An acceptor in a cubic valence band

The Luttinger parameters are γ₁ = 1, γ₂ = 0.2 and γ₃ = 0.35. With spin-3/2 matrices J, in effective atomic units, H = 0.75p² − 0.2Σ_a p_a²J_a² − 0.35Σ_(a<b) p_ap_b(J_aJ_b + J_bJ_a) − 1/r. Enclose E, the lowest level with F_z = L_z + J_z ≡ 1/2 mod 4 and even parity, in the 3D continuum.

Bounds, including intermediate ones, are rounded outwards (lower ones down, upper ones up); even an exact value may get a small safety margin. Gaps and percentages come from the printed numbers.

The bands' inverse masses are 0.6 and 1.4 along [001], and 0.3 and 1.7 along [111]. The kinetic energy is ½p·Gp for a 12×12 matrix G, whose symmetric choice has eigenvalues −0.1850 (×4), 1.135 (×4), 1.65 (×2) and 2.45 (×2). The momenta commute, so 0.05iε_abc J_c + 0.2iε_abc J_c³ can be added to G_ab for free, which makes them 0.3 (×8), 1.2 (×2) and 3.6 (×2).

The kinetic energy is at least 0.1495p², and the sector's lowest Coulomb level has n = 1, so E ≥ −1/(2·0.299·1²) ≥ −1.6723. From above, the trial function e^(−λr) with nℓ, m, spin = 1s, 0, 1/2 has ⟨H⟩ = 0.5λ² − λ, and λ = 1 gives E ≤ −0.5.

To prove E ≥ ε, show that H − ε has no negative eigenvalue. For a share t of the kinetic energy, write H − ε = [t(p² + λ²)/2 − 1/r] + W. The bracket is diagonal in the Sturmians, which are Coulomb functions with the common exponent λ and ⟨1/r⟩ = 1. Its entries are tλn − 1, with n = radial nodes + ℓ + 1, so only the first few are negative. W is a sum of squares ‖Xψ‖². Projecting each Xψ on a few Sturmians can only lower it, and leaves a finite matrix (Bazley–Fox).

Take t = 0.29, λ = 2.55 and ε = −0.9429, so that W = ½p·(G − 0.29)p + 0.0000375. Drop the last term, which is positive. Let c₁ to c₈ be ψ's coefficients on (nℓ, m, spin) = (1s, 0, 1/2), (2s, 0, 1/2), (3s, 0, 1/2), (3d, 2, −3/2), (3d, 1, −1/2), (3d, 0, 1/2), (3d, −1, 3/2), (3d, −2, −3/2). The bracket is nonnegative on all others, and on these it gives
  −0.2605c₁² + 0.479c₂² + 1.2185c₃² + 1.2185c₄² + 1.2185c₅² + 1.2185c₆² + 1.2185c₇² + 1.2185c₈².
Projected on n ≤ 2, the term in p·(G − t)p adds
  0.6789(c₁ − (√3/3)c₃ + 0.8945c₄ − (40√6/213)c₆ + 1.138c₇ − (10√3/71)c₈)²
  + 1.573(c₄ − 0.7720c₅ + 0.4927c₆ − 0.4394c₇ + 0.09417c₈)²
  + 0.1269(c₅ − 2.051c₆ + 0.5794c₇ + 0.9011c₈)²
  + 0.1005(c₆ − 0.09357c₇ − 0.4955c₈)²
  + 0.02863(c₇ − 0.2977c₈)²
  + 0.01937(c₈)².
The sum has the diagonal 0.418, 0.479, 1.44, 3.33, 2.28, 2.38, 2.47, 1.42. Eliminating c₈ down to c₁ gives the pivots 1.42, 2.45, 2.05, 1.93, 2.63, 1.32, 0.479, 0.023. With no negative pivots, E ≥ −0.9429.

Now every square is projected on n ≤ N + 1 and ℓ ≤ max ℓ + 1. The upper bound is Rayleigh–Ritz's on n ≤ N, with its own λ, and both are checked in interval arithmetic.
N | max ℓ | functions | λ | t | lower | upper | gap/binding | seconds, given λ
1 | 0 | 1 | 2.5 | 0.29 | −0.91 | −0.50 | 0.54 | 0.1
2 | 1 | 2 | 2.4 | 0.29 | −0.90 | −0.50 | 0.53 | 0.2
3 | 2 | 8 | 2.4 | 0.27 | −0.797 | −0.733 | 0.084 | 0.2
5 | 4 | 29 | 2.4 | 0.26 | −0.773 | −0.7542 | 0.025 | 0.2
7 | 5 | 59 | 2.4 | 0.26 | −0.7655 | −0.7569 | 0.011 | 0.2
10 | 6 | 156 | 4 | 0.095 | −0.7617 | −0.75914 | 0.0034 | 0.3
14 | 7 | 268 | 4 | 0.095 | −0.76031 | −0.75945 | 0.0011 | 0.6
20 | 8 | 640 | 6 | 0.042 | −0.75978 | −0.75955 | 3.0e-4 | 2
The binding energy obeys 0.75955 ≤ −E ≤ 0.75978, and relative gaps use its lower end. The earlier lower bounds fall short of the best upper one by 120% (G's least eigenvalue) and 24% (the worked projection).

Keeping only the lowest angular momenta, at N = 14 and the same λ, with t searched afresh:
max ℓ | its weight in ψ at N = 20 (uncertified) | lower | upper
0 | 0.8299 | −0.97 | −0.49
2 | 0.1659 | −0.771 | −0.749
4 | 0.0038 | −0.7611 | −0.7578

The best Ritz function's moments (uncertified), with the first trial's in brackets, are ⟨1/r⟩ ≈ 1.52 (1.00), ⟨r⟩ ≈ 1.05 (1.50), ⟨p²⟩ ≈ 3.22 (1.00), ⟨J_z⟩ ≈ 0.475 (0.500) and ⟨J_z²⟩ ≈ 0.557 (0.250).

Other levels, bounded the same way:
sector | level | lower | upper | level − E ≥ | ≤
F_z ≡ 3/2 mod 4, even | 1 | −0.76005 | −0.75948 | −0.00050 | 0.00030
F_z ≡ 3/2 mod 4, odd | 1 | −0.29608 | −0.29603 | 0.46347 | 0.46375
F_z ≡ 1/2 mod 4, odd | 1 | −0.29608 | −0.29603 | 0.46347 | 0.46375

Varying a factor on γ₂ and γ₃:
factor | binding at least | at most
0.3 | 0.51497 | 0.51517
0.6 | 0.56690 | 0.56715
0.9 | 0.68776 | 0.68825
1 | 0.75955 | 0.75978